Bound states of a network with twelve attractive vertices and one lead

The wires are BC, CD, DE, FH, GI, IL, JK of length 1; AB, DF, EG, FL, IJ, KM of length 2. A half-infinite lead starts at D. A continuous ψ has the energy ∫ψ′² + Σαψ(vertex)², with α = −2 at A, B, C, D, E, F, G, H, J, K, L and M; α = 0 at I. Count the levels λ = −κ² below the continuum, and bound them.

Bounds on λ and κ are rounded outwards (lower ones down, upper ones up), and for the supersolution κ coth κℓ is rounded down and κ/sinh κℓ up. Percentages and factors come from the printed bounds, and are rounded up.

For given vertex values, named after the vertices, the least energy is approached with ψ linear on the wires and nearly constant on the leads:

−3A²/2 − B²/2 + D²/2 − E²/2 − G²/2 − H² + 5I²/2 − J²/2 − K²/2 − L²/2 − 3M²/2 − AB − 2BC − 2CD − 2DE − DF − EG − 2FH − FL − 2GI − IJ − 2IL − 2JK − KM
= −(3/2)(A + B/3)² − (1/3)(B + 3C)² + 3(C − D/3)² − (H + F)² − (3/2)(M + K/3)² − (1/3)(K + 3J)² + (5/2)(J − I/5)² + (1/6)(D − 6E − 3F)² − (13/2)(E + 6F/13 + G/13)² + (23/26)(F + 6G/23 − 13L/23)² − (12/23)(G + 23I/12 − L/4)² + (259/60)(I − 75L/259)² − (288/259)L².

With eight negative squares, there are exactly eight negative levels.

Cutting every wire at its midpoint lowers all levels, and forcing ψ = 0 at a vertex's neighbours raises the lowest. Either way, each attractive vertex is left at the centre of a star, whose κ solves one equation.

vertex | cut star | pinned star
A, M | κ[tanh(κ)] = 2, κ ≤ 2.066 | κ[coth(2κ)] = 2, κ ≥ 1.99
B, E, G, J, K, L | κ[tanh(κ/2) + tanh(κ)] = 2, κ ≤ 1.362 | κ[coth(κ) + coth(2κ)] = 2, κ ≥ 0.742
C | κ[2 tanh(κ/2)] = 2, κ ≤ 1.544 | unbound: Σ1/ℓ = 2 ≥ 2
D | κ[1 + 2 tanh(κ/2) + tanh(κ)] = 2, κ ≤ 0.818 | unbound: Σ1/ℓ = 5/2 ≥ 2
F | κ[tanh(κ/2) + 2 tanh(κ)] = 2, κ ≤ 1.005 | unbound: Σ1/ℓ = 2 ≥ 2
H | κ[tanh(κ/2)] = 2, κ ≤ 2.4 | κ[coth(κ)] = 2, κ ≥ 1.91

So −5.76 ≤ λ₁ ≤ −3.96.

For given vertex values, the least energy plus κ²∫ψ² is a quadratic form. Its matrix Q has the diagonal α + κ×(leads) + Σκ coth κℓ and the off-diagonals −κ/sinh κℓ. At κ = 2.01, (κ coth κℓ, κ/sinh κℓ) is (2.083, 0.549) for ℓ = 1; (2.011, 0.073) for ℓ = 2. Rounded down and applied to (7, 1, 1, 1, 1, 1, 1, 7, 1, 1, 1, 1, 20), Q gives

A: 0.011×7 − 0.073×1 = 0.004
B: 2.094×1 − 0.073×7 − 0.549×1 = 1.034
C: 2.166×1 − 0.549×(1 + 1) = 1.068
D: 6.187×1 − 0.549×(1 + 1) − 0.073×1 = 5.016
E: 2.094×1 − 0.549×1 − 0.073×1 = 1.472
F: 4.105×1 − 0.073×(1 + 1) − 0.549×7 = 0.116
G: 2.094×1 − 0.073×1 − 0.549×1 = 1.472
H: 0.083×7 − 0.549×1 = 0.032
I: 6.177×1 − 0.549×(1 + 1) − 0.073×1 = 5.006
J: 2.094×1 − 0.073×1 − 0.549×1 = 1.472
K: 2.094×1 − 0.549×1 − 0.073×20 = 0.085
L: 2.094×1 − 0.073×1 − 0.549×1 = 1.472
M: 0.011×20 − 0.073×1 = 0.147

Such a positive vector with no negative row (a supersolution) makes Q positive semidefinite, so λ₁ ≥ −4.0401. In general Q has one negative pivot for each level below −κ². Take the pivots from A to M.

At κ = 2.002 they are 0.0033, 0.478, 1.52, 5.96, 2.03, 4.08, 2.08, 0.0021, 6.01, 2.08, 1.93, 1.98, 0.00057, and at 2.001 the negative ones are B's −0.21 and M's −0.00043, so −4.0081 ≤ λ₁, λ₂ ≤ −4.0040.
At κ = 2.001 they are 0.0023, −0.213, 3.58, 6.07, 2.03, 4.08, 2.08, 0.0011, 6.01, 2.08, 1.93, 1.93, −0.00043, and at 2 the negative ones are B's −1.9, L's −1.0 and M's −0.0014, so −4.0041 ≤ λ₃ ≤ −4.0000.
At κ = 1.264 they are −0.720, 0.821, 0.233, 0.921, 0.109, 1.73, 0.327, −0.927, 2.53, 0.747, −0.043, 0.583, 0.061, and at 1.263 the negative ones are A's −0.72, H's −2.0, I's −0.80 and L's −0.97, so −1.5977 ≤ λ₄ ≤ −1.5951.
At κ = 1.26 they are −0.724, 0.814, 0.219, 0.739, −0.061, 2.74, 1.25, −0.774, 3.78, 0.746, −0.053, 0.626, 0.016, and at 1.259 the negative ones are A's −0.72, E's −0.12, H's −0.79, K's −0.058 and M's −0.041, so −1.5876 ≤ λ₅ ≤ −1.5850.
At κ = 1.087 they are −0.885, 0.552, −0.507, 4.28, 0.322, 1.58, 0.286, −1.07, 1.45, 0.438, −1.08, −0.0034, 0.341, and at 1.086 the negative ones are A's −0.89, C's −0.51, H's −1.1, K's −1.1, L's −0.016 and M's −0.57, so −1.1816 ≤ λ₆ ≤ −1.1793.
At κ = 0.928 they are −1.03, 0.333, −1.73, 2.88, −0.016, 1.69, 4.12, −1.35, 3.36, 0.220, −3.19, 0.00060, −2.24, and at 0.927 the negative ones are A's −1.0, C's −1.7, E's −0.018, H's −1.4, K's −3.2, L's −0.0022 and M's −0.65, so −0.8612 ≤ λ₇ ≤ −0.8593.
At κ = 0.666 they are −1.23, 0.025, −34.1, 1.74, −0.586, 0.662, 0.128, −2.42, −2.99, −0.043, 20.1, −0.00054, 1.43, and at 0.665 the negative ones are A's −1.2, C's −36, E's −0.59, H's −2.4, I's −3.1, J's −0.045, L's −0.0079 and M's −1.1, so −0.4436 ≤ λ₈ ≤ −0.4422.

Against those upper bounds, κ² of the deepest cut stars overstates the binding energies by at most 44%, 6.7%, 6.8%, 50%, 18%, 58%, a factor of 2.2 and a factor of 4.2, and the supersolution, with κ set just above the numerical ground state's, overstates the first by at most 0.91%.